Hydrogen at the focus of a hard spheroid

Let r₁ and r₂ be the distances from z = −1 and z = 1 on the axis. An electron is kept to r₁ + r₂ < 3, with ψ = 0 on the boundary and H = −½∇² − 1/r₂, in atomic units. Enclose E, the lowest level with L_z = 2, in the 3D continuum.

Bounds are rounded outwards (lower ones down, upper ones up), as are the least and greatest ratios before they are added. Gaps come from the printed numbers.

Removing the wall gives E ≥ −1/18. The ball of radius 0.5 about the nucleus fits inside, so a local-energy bound in it gives E ≤ 63.17. The ball of radius 2.5 contains the cavity, so a local-energy bound in it gives E ≥ 1.99598.

With ξ, η = (r₁ ± r₂)/2 and ψ = (x + iy)² f(ξ)g(η), 2r₁r₂(H − ε)ψ/ψ = α(ξ) + β(η), where
  αf = (1 − ξ²)f″ − 6ξf′ − (2εξ² + 2ξ)f,
  βg = (η² − 1)g″ + 6ηg′ + (2εη² − 2η)g.
For positive f and g that vanish at the wall, min α + min β ≥ 0 proves E ≥ ε, and max α + max β ≤ 0 proves E ≤ ε, since (H − ε)ψ/ψ then has one sign (Barta). Put ξ = 1 + ½t in f and η = 1 − 2t in g, with derivatives in t from now on. When a quotient's numerator and denominator are expanded in t^j(1 − t)^(n − j), it is a weighted mean of the ratios of their coefficients.

At ε = 10:
  αf = −(4t + t²)f″ − (12 + 6t)f′ − (22 + 21t + 5t²)f, and a finite α needs f″(1) = −(18/5)f′(1),
  f = (1 − t)(18 − 17t + 4t²) = 18 − 35t + 21t² − 4t³,
  α = (24 − 46t + 83t² + t³ − 20t⁴)/(18 − 17t + 4t²),
  with ratios 24/18 ≈ 1.333, 50/55 ≈ 0.909, 89/61 ≈ 1.459, 125/29 ≈ 4.310, 42/5 ≈ 8.400.
  βg = −(t − t²)g″ − (3 − 6t)g′ + (18 − 76t + 80t²)g,
  g = 1 + 5t − 5t³ − 4t⁴ + 4t⁵,
  β = (3 + 44t − 225t² + 286t³ + 24t⁴ + 176t⁵ − 624t⁶ + 320t⁷)/(1 + 5t − 5t³ − 4t⁴ + 4t⁵),
  with ratios 3/1 ≈ 3.000, 65/12 ≈ 5.417, 102/51 ≈ 2.000, −74/105 ≈ −0.705, −97/111 ≈ −0.874, 437/58 ≈ 7.534, 104/13 ≈ 8.000, 4/1 ≈ 4.000.
Since 0.90 − 0.88 > 0, E ≥ 10.

At ε = 13:
  αf = −(4t + t²)f″ − (12 + 6t)f′ − (28 + 27t + 6.5t²)f,
  f = (1 − t)(34 − 26t − 3t² + 6t³ − t⁴) = 34 − 60t + 23t² + 9t³ − 7t⁴ + t⁵,
  α = (−232 + 154t + 47t² + 20t³ − 64.5t⁴ − 12t⁵ + 6.5t⁶)/(34 − 26t − 3t² + 6t³ − t⁴),
  with ratios −232/34 ≈ −6.824, −1238/178 ≈ −6.955, −2663/377 ≈ −7.064, −2892/414 ≈ −6.986, −1662.5/249 ≈ −6.677, −515/78 ≈ −6.603, −81/10 ≈ −8.100.
  βg = −(t − t²)g″ − (3 − 6t)g′ + (24 − 100t + 104t²)g,
  g = 1 + 7t + 15t² − 19t³ − 50t⁴ + 70t⁵ − 23t⁶,
  β = (3 − 10t + 259t² − 484t³ − 1990t⁴ + 9308t⁵ − 14270t⁶ + 9580t⁷ − 2392t⁸)/(1 + 7t + 15t² − 19t³ − 50t⁴ + 70t⁵ − 23t⁶),
  with ratios 3/1 ≈ 3.000, 14/15 ≈ 0.933, 273/92 ≈ 2.967, 1028/274 ≈ 3.752, −665/395 ≈ −1.684, 1506/281 ≈ 5.359, 633/97 ≈ 6.526, 92/16 ≈ 5.750, 4/1 ≈ 4.000.
Since −6.60 + 6.53 < 0, E ≤ 13.

Polynomials fitted to flatten α and β do better, and are checked exactly. Numerical solutions guide the fits and each ε. The ranges are taken at ε ≈ E, and gaps are relative to the rise 11.6 above the free level.
degree | range of α | range of β | lower | upper | relative gap | seconds
2 | 31 | 9.0 | 7 | 24 | 1.5 | 0.2
3 | 1.6 | 7.4 | 10.3 | 16.6 | 0.54 | 0.2
4 | 0.76 | 1.8 | 11.1 | 12.2 | 0.095 | 0.2
6 | 0.0053 | 0.19 | 11.487 | 11.560 | 0.0063 | 0.1
8 | 2.2e-5 | 0.012 | 11.5192 | 11.5239 | 4.1e-4 | 0.1
11 | 2.3e-9 | 1.9e-4 | 11.521481 | 11.521551 | 6.0e-6 | 0.2
15 | 1.2e-13 | 1.1e-7 | 11.521515675 | 11.521515716 | 3.5e-9 | 0.2
α and β approach the separation constants −2.538 and 2.538 (uncertified).

Scaling the wall and both foci together:
focus's z | lower | upper
0.7 | 24.060206 | 24.060207
0.9 | 14.334744 | 14.334746
1 | 11.521515 | 11.521516
1.4 | 5.693824 | 5.693825